The Hartree–Fock weight in indolizine, from energy moments

Indolizine, C₈H₇N, has the SMILES c1ccn2cccc2c1, whose order numbers its heavy atoms. It is held planar, with these (y, z) in Å: C1 (−0.73, −2.09), C2 (0.70, −2.07), C3 (1.37, −0.88), N4 (0.67, 0.31), C5 (1.14, 1.60), C6 (0.04, 2.45), C7 (−1.13, 1.67), C8 (−0.75, 0.33), C9 (−1.43, −0.92). Hydrogens lie on the outer bisectors, with C–H = 1.09 Å. Ĥ is the Coulomb Hamiltonian of 8 of its 10 valence π electrons (54 electrons in all are frozen) in 8 orbitals: π₂² π₃² π₄² π₅² of Hartree–Fock (RHF) in 6-31G, and the 4 virtual π combinations closest to the STO-3G space. Its rounded integrals define a finite-basis problem, not the continuum one. Energies are in mEh, with totals counted from E(RHF) = −361.302 Eh. The Fock levels are π₂ −446, π₃ −411 (20% each on C7 and C9), π₄ −313 (31% on C6), π₅ −254 (24% each on C5 and C7), π₆ 196 (27% each on C3 and C9), π₇ 237, π₈ 362 (35% on C6) and π₉ 437. Percentages are uncertified weights of orbitals on atoms and, below, of vectors in excitations i → a of the RHF determinant (only the largest are listed).

ψ is the lowest of 1764 ¹A′ states (in Cs), with energy E₀. Bound w = |⟨Φ|ψ⟩|², for the RHF determinant Φ, from its Lanczos coefficients a_k (diagonal) and b_k, which encode its energy moments, and a sharp floor under the second level. Bounds are rounded outwards. Widths are taken from the printed bounds; other table entries, intermediate steps and diagnostics use unrounded values.

As exceptions, (V/D)², the share of the variance and the share of the slack come from the printed numbers.

The second ¹A′ level (30% π₅ → π₆), rounded down, is β = 145. A verified Cholesky factorization of Ĥ − β plus a rank-one term proves that only ψ lies below it (this step needs the whole matrix, and is not timed below). So w is Φ's whole weight below 145. These are the heaviest excitations in ψ, each with the norm V and mean energy D of its part of ĤΦ, and the first-order weight (V/D)² (all uncertified):
excitation | coupling V | energy D | (V/D)² | weight in ψ
π₄ π₅ → π₆ π₇ | 67 | 701 | 0.0091 | 0.0087
π₅² → π₆² | 42 | 572 | 0.0054 | 0.0074
π₅² → π₇² | 51 | 604 | 0.0071 | 0.0051
π₂ π₅ → π₆ π₉ | 55 | 1038 | 0.0028 | 0.0050
π₃ π₅ → π₆² | 36 | 741 | 0.0024 | 0.0047

Their V² make up 20% of the variance, b₁² = 257.10². With a₁ = 0, Cantelli's inequality gives w ≥ 145²/(145² + 257.10²) ≈ 0.241. Next, a₂ = 837.46, so the Ritz values are 418.73 ∓ √(418.73² + 257.10²) = −72.63 and 910.09. As E₀ is below the first, averaging (Ĥ − 910.09)² in Φ gives w ≤ (257.10² + 910.09²)/982.72² ≈ 0.927 (Gauss). For the other side, the pivots of the Lanczos matrix minus β start from d₁ = −145, with d₂ = 837.46 − 145 + 257.10²/145 = 1148.3. Closing the chain with a* = β + b₂²/d₂ = 145 + 403.23²/1148.3 = 286.6 makes β an eigenvalue, with the levels −119, 145 and 1098 (Gauss–Radau) and the lowest eigenvector (1, −0.4628, 0.4601). No spectrum with these moments has less weight below β (Chebyshev–Markov–Stieltjes), so w ≥ 1/(1 + 0.4628² + 0.4601²) ≈ 0.701.

Repeating this for 9 steps (8 ms to find a_k and b_k), the lowest levels also enclose E₀ (Lehmann, Ritz). The last column uses the uncertified w = 0.8875:
k | a_k | b_k | d_k | a* | E₀ ≥ | E₀ ≤ | w ≥ | w ≤ | width/(1 − w)
1 | 0 | 257 | −145 | −311 | −455.9 | 0 | 0.241 | 1 | 6.7
2 | 837 | 403 | 1148 | 287 | −119.0 | −72.6 | 0.701 | 0.927 | 2.0
3 | 1352 | 619 | 1065 | 505 | −91.2 | −82.0 | 0.838 | 0.902 | 0.57
4 | 1599 | 761 | 1094 | 674 | −86.5 | −84.0 | 0.872 | 0.893 | 0.19
5 | 1891 | 857 | 1217 | 749 | −85.24 | −84.54 | 0.8826 | 0.8896 | 0.062
6 | 1958 | 905 | 1209 | 822 | −84.92 | −84.70 | 0.8859 | 0.8884 | 0.022
7 | 1940 | 922 | 1118 | 905 | −84.833 | −84.758 | 0.88692 | 0.88789 | 0.0086
8 | 2078 | 973 | 1173 | 953 | −84.805 | −84.778 | 0.88728 | 0.88768 | 0.0036
9 | 2086 | 975 | 1134 | 984 | −84.7953 | −84.7858 | 0.88742 | 0.88759 | 0.0015

At k = 3, 77% of the slack is in the lower bound, whose spectrum puts 0.087 at 145. The true second level has 2.3×10⁻⁵, and the heaviest excited levels have 0.013 at 390 (15% π₅² → π₆²), 0.011 at 502 (23% π₅² → π₇²) and 0.0057 at 610 (6.0% π₄² → π₇²), uncertified. Lowering β to 30 or −39 would leave w ≥ 0.718 or 0.343. Knowing E₀ = −84.79 would give Eckart's w ≥ 145/229.79 ≈ 0.631, and Gordon's w ≤ 1/(1 + (84.79/257.10)²) ≈ 0.902, and then [0.856, 0.891] at k = 2, [0.8810, 0.8885] at k = 3 and [0.8858, 0.8879] at k = 4.